Quantum bond vibrations in an acyclic C₁₃H₁₅⁺ skeleton

In a Su–Schrieffer–Heeger model without Coulomb terms, 12 π electrons in all, each of spin ½, move on 13 carbon atoms, bonded along 1–2–3–4–5–6–7–8–9, 3–12–13, 4–11, 5–10. The one-electron matrix h has −t on each of the 12 bonds, and each t is the coordinate of its own untruncated oscillator, with the potential (t − 1)²/κ and the quantum ω. In units of an unstrained bond's hopping, κ = 1 and ω = 0.1. Enclose the ground energy E, counted from the free oscillators' zero-point energy.

Bounds are rounded outwards (lower ones down, upper ones up), and both terms of a bond's energy are rounded so as to lower it. The tables' gaps come from the printed numbers.

At t = 1, det(x + h) = x(x − 1)(x + 1)(x² − 2)(x⁸ − 9x⁶ + 23x⁴ − 15x² + 2). The occupied Hückel levels are −2.224, −1.777, −1.414, −1.000, −0.845, −0.423, which before rounding give −15.369. A Lewis structure that doubles 2–3, 4–11, 5–10, 6–7, 8–9, 12–13, at t = 2, gives E ≤ −6·3 = −18.

At any geometry the electrons' energy is at least −tr|X| − μ, with X = h − μ, and tr|X| ≤ tr(A + XA⁻¹X)/2 for every matrix A > 0. That is quadratic in the t's, so H lies above a set of softened harmonic oscillators. For μ = 0 and a diagonal A, each atom adds −A/2. A bond gains −ct², with c the mean of 1/A on its two atoms, and its ground energy is −c/(1 − κc) + (ω/2)(√(1 − κc) − 1).
A = 2.4, as in McClelland's bound, gives E ≥ −13·1.2 − 12(0.7143 + 0.0119) = −24.3144. Better, take A = 1.9 on the five atoms with one bond, 2.5 on the five atoms with two bonds and 2.8 on the three atoms with three bonds:
three bonds of type 1–2: c = 44/95, 1 − κc = 51/95, energy −0.8628 − 0.0134
two bonds of type 1–3: c = 235/532, 1 − κc = 297/532, energy −0.7913 − 0.0127
two bonds of type 2–2: c = 2/5, 1 − κc = 3/5, energy −0.6667 − 0.0113
three bonds of type 2–3: c = 53/140, 1 − κc = 87/140, energy −0.6092 − 0.0106
two bonds of type 3–3: c = 5/14, 1 − κc = 9/14, energy −0.5556 − 0.01
So E ≥ −(5·1.9 + 5·2.5 + 3·2.8)/2 − 3·0.8762 − 2·0.804 − 2·0.678 − 3·0.6198 − 2·0.5656 = −23.7832.

From above, relaxing the bonds to t = 1 + κp, with p the bond order, moves the levels to −3.41, −2.90, −2.37, −1.86, −1.63, −1.05, at an elastic cost of 5.592. From the unrounded levels, that determinant gives E ≤ −20.837, and mixing in states with one phonon and one electron–hole pair gives E ≤ −20.882 (20 ms). The unrounded levels' HOMO–LUMO gap goes from 0.423 to 1.046. The tables give upper minus lower bound relative to the upper bound's gain over Hückel, here 5.513. The choice A = |X|, with μ at the Fermi level, makes the inequality exact at one geometry. At the relaxed one its diagonal is 1.72, 2.30, 2.21, 2.52, 2.51, 2.12, 2.14, 2.28, 1.81, 1.70, 1.62, 2.30, 1.72. The first two rows are worked above, and each later bound is a separate certificate with a full matrix A.
A | E ≥ | gap
a number | −24.3144 | 62%
by number of bonds | −23.7832 | 53%
|X| with every t ≈ 1.64 | no bound: the oscillators are unstable | undefined
|X| at the relaxed geometry | −21.113 | 4.2%
optimized (20 ms) | −21.098 | 3.9%

At the relaxed geometry the comparison potential touches the true one and is convex, so for classical nuclei that geometry is the global minimum (to 10⁻⁶ in energy). The optimized A leaves frequencies of 0.38, 0.38, 0.39, 0.45, 0.46, 0.57, 0.66, 0.72, 0.73, 0.75, 0.76, 0.79 times ω. Against the determinant it loses 0.261, 4.4% of that in the potential's minimum and 95.6% in zero-point energy, while the phonon admixture gains 0.045. Uncertified:
bonds | Hückel p | relaxed t | mean t in the lower bound
1–2, 12–13 | 0.83 | 1.86 | 1.86
2–3, 3–12 | 0.51 | 1.47 | 1.46
3–4 | 0.47 | 1.45 | 1.44
4–5 | 0.37 | 1.28 | 1.29
4–11 | 0.77 | 1.83 | 1.81
5–6 | 0.45 | 1.33 | 1.35
5–10 | 0.81 | 1.90 | 1.87
6–7 | 0.80 | 1.89 | 1.85
7–8 | 0.48 | 1.35 | 1.37
8–9 | 0.87 | 1.94 | 1.91

one change | range of relaxed t | E ≥, relaxed A | E ≥, optimized A | E ≤ | gap
ω = 0.03 | as above | −20.921 | −20.919 | −20.851 | 1.2%
ω = 0.3 | as above | −21.663 | −21.566 | −20.960 | 11%
ω = 0.5 | as above | −22.213 | −21.996 | −21.027 | 17%
ω = 1 | as above | −23.589 | −22.980 | −21.163 | 31%
κ = 0.1 | 1.04 to 1.09 | −15.940 | −15.940 | −15.909 | 5.7%
κ = 0.2 | 1.07 to 1.18 | −16.511 | −16.510 | −16.453 | 5.3%
κ = 0.3 | 1.10 to 1.27 | −17.083 | −17.081 | −16.998 | 5.1%
κ = 1.2 | 1.33 to 2.13 | unstable | −22.256 | −22.008 | 3.7%
κ = 1.5 | 1.38 to 2.43 | unstable | −24.006 | −23.710 | 3.5%